Sum-rule bounds on the Van Vleck susceptibility of trans-HPOH⁺

HPOH⁺ is a chain H–P–O–H′ with dihedral angle τ (0° is cis), with z pointing from P to O and H in the yz plane on the +y side. It has P–H = 1.44 Å, P–O = 1.58 Å, O–H′ = 0.98 Å, ∠HPO = 95°, ∠H′OP = 119° and τ = 180°. Ĥ is the Coulomb Hamiltonian of 8 electrons (16 more are frozen) in 8 orbitals: 8a′² 9a′² 2a″² 10a′² of Hartree–Fock (RHF) in aug-cc-pVDZ, and the 4 virtual combinations spanning their coupled response to a magnetic field along x. Its rounded integrals define a finite-basis problem, not the continuum one. Energies are in Eh, with totals counted from E(RHF) = −416.464 Eh. The Fock levels are 8a′ −0.939 (56% on O), 9a′ −0.893 (50% on O), 2a″ −0.835 (86% on O), 10a′ −0.696 (66% on P), v₁ −0.082, v₂ 0.330, v₃ 0.592 and v₄ 0.825. Percentages are uncertified weights of orbitals on atoms and, below, of vectors in excitations i → a of the RHF determinant (only the largest are listed).

ψ is the lowest of 924 ¹A′ states (in Cs). An excited state n, at ω above it, has strength s = |⟨n|L_x|ψ⟩|², with the electrons' angular momentum taken about the centre of nuclear charge. Bound ξ_xx = ½Σs/ω in atomic units, from the sums m_k = Σsωᵏ, which are expectation values in ψ, and a sharp floor under ω. Bounds are rounded outwards. Widths are taken from the printed bounds; other table entries, intermediate steps and diagnostics use unrounded values.

L_x takes ψ into 923 excited ¹A′ states, as 23% 10a′ → v₁, 22% 2a″ → v₄ and 16% 8a′ → v₂. The lowest (97% 10a′ → v₁) has ω ≥ Δ = 0.357. Both ψ and Δ come from an untimed diagonalization, and are then verified. The sums are m₀ = 14.4751, m₁ = 13.8994, m₂ = 15.8248 and m₃ = 19.4724. Putting every ω at Δ gives Unsöld's ξ_xx ≤ ½m₀/Δ = 7.2376/0.357 ≈ 20.3. The mean is a₁ = m₁/m₀ = 0.96022, so by convexity ξ_xx ≥ 7.2376/0.96022 ≈ 7.53. With the variance b₁² = m₂/m₀ − a₁² ≈ 0.17121, the worst case is a 2×2 matrix with elements a₁, b₁ and a* that has one level at Δ. That needs a* = 0.357 + 0.17121/(0.96022 − 0.357) ≈ 0.6408, so ξ_xx ≤ 7.2376/(0.96022 − 0.17121/0.6408) ≈ 10.45. From m₃ the true element is a₂ ≈ 0.7656, and 7.2376/(0.96022 − 0.17121/0.7656) ≈ 9.82 is a lower bound again. In general the sums through m_2k fix k Lanczos steps, and ξ_xx = ½m₀/(a₁ − b₁²/(a₂ − b₂²/…)). As the derivatives of 1/ω alternate in sign, this is too low when cut off after a_k (Gauss), and too high when closed by the a* that puts a pole at Δ (Radau):
k | a_k | b_k | a* | ξ_xx ≥ | ≤ | width/middle
1 | 0.9602 | 0.4138 | 0.6408 | 7.53 | 10.45 | 32%
2 | 0.7656 | 0.3265 | 1.211 | 9.82 | 10.23 | 4.1%
3 | 1.716 | 0.8518 | 1.796 | 10.096 | 10.194 | 0.97%
4 | 2.291 | 0.9518 | 2.188 | 10.166 | 10.188 | 0.22%
5 | 2.804 | 0.7692 | 1.318 | 10.1821 | 10.1859 | 0.037%
6 | 2.298 | 1.303 | 2.088 | 10.1840 | 10.1854 | 0.014%

The 6 steps take 6 ms. At k = 2, Gauss puts the rounded strengths 5.58 at 0.438 and 8.89 at 1.288, and Radau 4.21 at 0.357, 7.31 at 1.096 and 2.95 at 1.484. The uncertified spectrum's main lines are 4.02 at 0.357 (97% 10a′ → v₁), 0.892 at 0.995 (75% 10a′ → v₃) and 5.90 at 1.320 (74% 2a″ → v₄). Radau's pole at Δ gives 58% of its bound, and the real level 55% of ξ_xx. The upper side has 11% of the unrounded slack.

For comparison, coupled Hartree–Fock with all electrons and all of aug-cc-pVDZ gives ξ_xx = 12.5 (uncertified).

Changing P–H from 1.44 Å, with new orbitals:
P–H | Δ | m₀ | a₁ | b₁ | ξ_xx at k = 1 | at k = 6
1.30 Å | 0.369 | 14.63 | 0.9863 | 0.409 | [7.41, 10.10] | [9.8392, 9.8407]
1.70 Å | 0.330 | 14.33 | 0.9245 | 0.423 | [7.74, 11.18] | [10.8486, 10.8502]
1.90 Å | 0.308 | 14.33 | 0.9052 | 0.429 | [7.91, 11.82] | [11.3501, 11.3537]
2.30 Å | 0.276 | 14.60 | 0.8774 | 0.435 | [8.32, 13.12] | [12.2281, 12.2375]

So ξ_xx rises at each step from 1.30 Å to 2.30 Å.